Bottom of the lowest band, from local energies, in a hexagonal lattice with space group P31m

A particle in the infinite continuum has H = −∇² + V, where

V = 0.1 C₁ − 0.05 C₂ − 0.05 C₃
C₁ = cos z
C₂ = [cos x + cos y + cos(x − y)] sin z
C₃ = sin(2x − y) − sin(x − 2y) − sin(x + y)

The coordinates are the phases bᵢ·r of the cell's reciprocal basis, so ∇² = ∂x² + ∂x∂y + ∂y² + 0.25∂z², with energies in units of ħ²b₁²/2m. Reciprocal vectors G = (h, j, l) have integer entries, and |G|² = h² + hj + j² + 0.25l². Bound the least energy E₀, which is measured from V's mean.

Bounds are rounded outwards (lower ones down, upper ones up). Percentages come from the printed numbers.

Term by term V ≥ −(0.1×1 + 0.05×3 + 0.05×3) = −0.4, and subdividing the cell proves V ≥ v = −0.23. To improve on E₀ ≥ −0.23, write H = (∇ + ∇S)†·(∇ + ∇S) + ε, with S real and periodic. Here ε = V + ∇²S − |∇S|² is the local energy of exp(−S). The first term is nonnegative and annihilates exp(−S), so min ε ≤ E₀ ≤ max ε (Barta).

Build S from C₁, C₂ and C₃. Each symmetrized wave C below has −∇²C = tC, so its coefficient in ∇Cᵢ·∇Cⱼ is that in CᵢCⱼ times (tᵢ + tⱼ − t)/2.

wave | t | size at most
C₁ | 0.25 | 1
C₂ | 1.25 | 3
C₃ | 3 | 3
C₄ = cos x + cos y + cos(x − y) | 1 | 3
C₅ = cos 2z | 1 | 1
C₆ = [cos x + cos y + cos(x − y)] cos 2z | 2 | 3
C₇ = [cos x + cos y + cos(x − y)] sin 2z | 2 | 3
C₈ = cos(2x − y) + cos(x − 2y) + cos(x + y) | 3 | 3
C₉ = sin(2x − y + z) − sin(x − 2y − z) − sin(x + y − z) | 3.25 | 3
C₁₀ = sin(2x − y − z) − sin(x − 2y + z) − sin(x + y + z) | 3.25 | 3
C₁₁ = cos 2x + cos 2y + cos(2x − 2y) | 4 | 3
C₁₂ = cos(2x − y + 2z) + cos(x − 2y − 2z) + cos(x + y − 2z) | 4 | 3
C₁₃ = cos(2x − y − 2z) + cos(x − 2y + 2z) + cos(x + y + 2z) | 4 | 3
C₁₄ = [cos 2x + cos 2y + cos(2x − 2y)] cos 2z | 5 | 3
C₁₅ = cos(3x − 2y + z) + cos(3x − y + z) + cos(2x − 3y − z) + cos(2x + y − z) + cos(x − 3y − z) + cos(x + 2y − z) | 7.25 | 6
C₁₆ = cos(3x − 2y − z) + cos(3x − y − z) + cos(2x − 3y + z) + cos(2x + y + z) + cos(x − 3y + z) + cos(x + 2y + z) | 7.25 | 6
C₁₇ = cos 3x + cos 3y + cos(3x − 3y) | 9 | 3
C₁₈ = cos(4x − 2y) + cos(2x − 4y) + cos(2x + 2y) | 12 | 3

C₁² = 1/2 + (1/2) C₅, so |∇C₁|² = 1/8 − (1/8) C₅
C₁C₂ = (1/2) C₇, so ∇C₁·∇C₂ = −(1/8) C₇
C₁C₃ = (1/2) C₉ + (1/2) C₁₀, so ∇C₁·∇C₃ = 0
C₂² = 3/4 + (1/2) C₄ − (3/4) C₅ − (1/2) C₆ + (1/2) C₈ + (1/4) C₁₁ − (1/4) C₁₂ − (1/4) C₁₃ − (1/4) C₁₄, so |∇C₂|² = 15/16 + (3/8) C₄ − (9/16) C₅ − (1/8) C₆ − (1/8) C₈ − (3/16) C₁₁ + (3/16) C₁₂ + (3/16) C₁₃ + (5/16) C₁₄
C₂C₃ = −(1/4) C₁₅ + (1/4) C₁₆, so ∇C₂·∇C₃ = (3/8) C₁₅ − (3/8) C₁₆
C₃² = 3/2 − C₈ + C₁₇ − (1/2) C₁₈, so |∇C₃|² = 9/2 − (3/2) C₈ − (3/2) C₁₇ + (3/2) C₁₈

For S = s₁C₁ + s₂C₂ + s₃C₃, ε has mean −0.125 s₁² − 0.9375 s₂² − 4.5 s₃², and its terms include C₁ times 0.1 − 0.25 s₁, C₂ times −0.05 − 1.25 s₂ and C₃ times −0.05 − 3 s₃.

The coefficients 0.4, −0.04 and −1/60 would make ∇²S cancel V. Tuned for a term-by-term estimate, S = 0.4 C₁ − 0.04 C₂ − 0.017 C₃ gives
ε = −0.0228005 + 0.001 C₃ − 0.0006 C₄ + 0.0209 C₅ + 0.0002 C₆ − 0.004 C₇ + 0.0006335 C₈ + 0.0003 C₁₁ − 0.0003 C₁₂ − 0.0003 C₁₃ − 0.0005 C₁₄ − 0.00051 C₁₅ + 0.00051 C₁₆ + 0.0004335 C₁₇ − 0.0004335 C₁₈.
The waves add up to at most 0.05313 in size, so E₀ ≥ −0.0760.

Tuned for the true minimum, S = 0.29 C₁ − 0.038 C₂ − 0.017 C₃ gives
ε = −0.01316675 + 0.0275 C₁ − 0.0025 C₂ + 0.001 C₃ − 0.0005415 C₄ + 0.01132475 C₅ + 0.0001805 C₆ − 0.002755 C₇ + 0.000614 C₈ + 0.00027075 C₁₁ − 0.00027075 C₁₂ − 0.00027075 C₁₃ − 0.00045125 C₁₄ − 0.0004845 C₁₅ + 0.0004845 C₁₆ + 0.0004335 C₁₇ − 0.0004335 C₁₈.
Subdivision proves −0.0394 ≤ ε ≤ 0.031 everywhere.

Since min ε is concave in S, it can be maximized numerically, and then proved by subdivision. The listed waves join S in order of their terms' sizes in the last ε above. The shortfall is measured from the upper end of −0.021424 ≤ E₀ ≤ −0.021423, which Ritz's method and a Schur complement give in 527 fully symmetric functions (the ground state is positive, so it has that symmetry).

waves in S | rounded coefficients of C₁, C₂, C₃ | E₀ ≥ | relative shortfall | time
C₁, C₂ and C₃ | 0.29, −0.038, −0.017 | −0.0378 | 76% | 79 ms
+ C₅, C₇ | 0.36, −0.039, −0.017 | −0.0280 | 31% | 0.2 s
+ C₈, C₁₅, C₁₆ | 0.37, −0.040, −0.017 | −0.0267 | 25% | 0.4 s
+ C₄, C₁₁, C₁₄, C₁₇, C₁₈ | 0.37, −0.040, −0.017 | −0.0246 | 15% | 1.4 s
+ C₆, C₉, C₁₀, C₁₂, C₁₃ | 0.37, −0.040, −0.017 | −0.0240 | 12% | 0.8 s
+ 18 more from the previous row's ε | 0.38, −0.040, −0.017 | −0.02199 | 2.6% | 1.1 s

Add one wave to C₁, C₂ and C₃ and optimize again, for six of the 15 others. C₄ with a rounded coefficient of −0.0012 gives E₀ ≥ −0.0362 (removing 9.8% of the shortfall), C₅ with 0.013 gives −0.0309 (42%), C₁₅ with −6.3×10⁻⁵ gives −0.0364 (8.5%) and C₁₆ with 0.00011 gives −0.0365 (7.9%). C₇ and C₈ each remove little or nothing.

Second-order perturbation theory gives −0.1²×(1/2)/0.25 − 0.05²×(3/4)/1.25 − 0.05²×(3/2)/3 ≈ −0.02275, which is provably too low, by about 6.2% of |E₀|.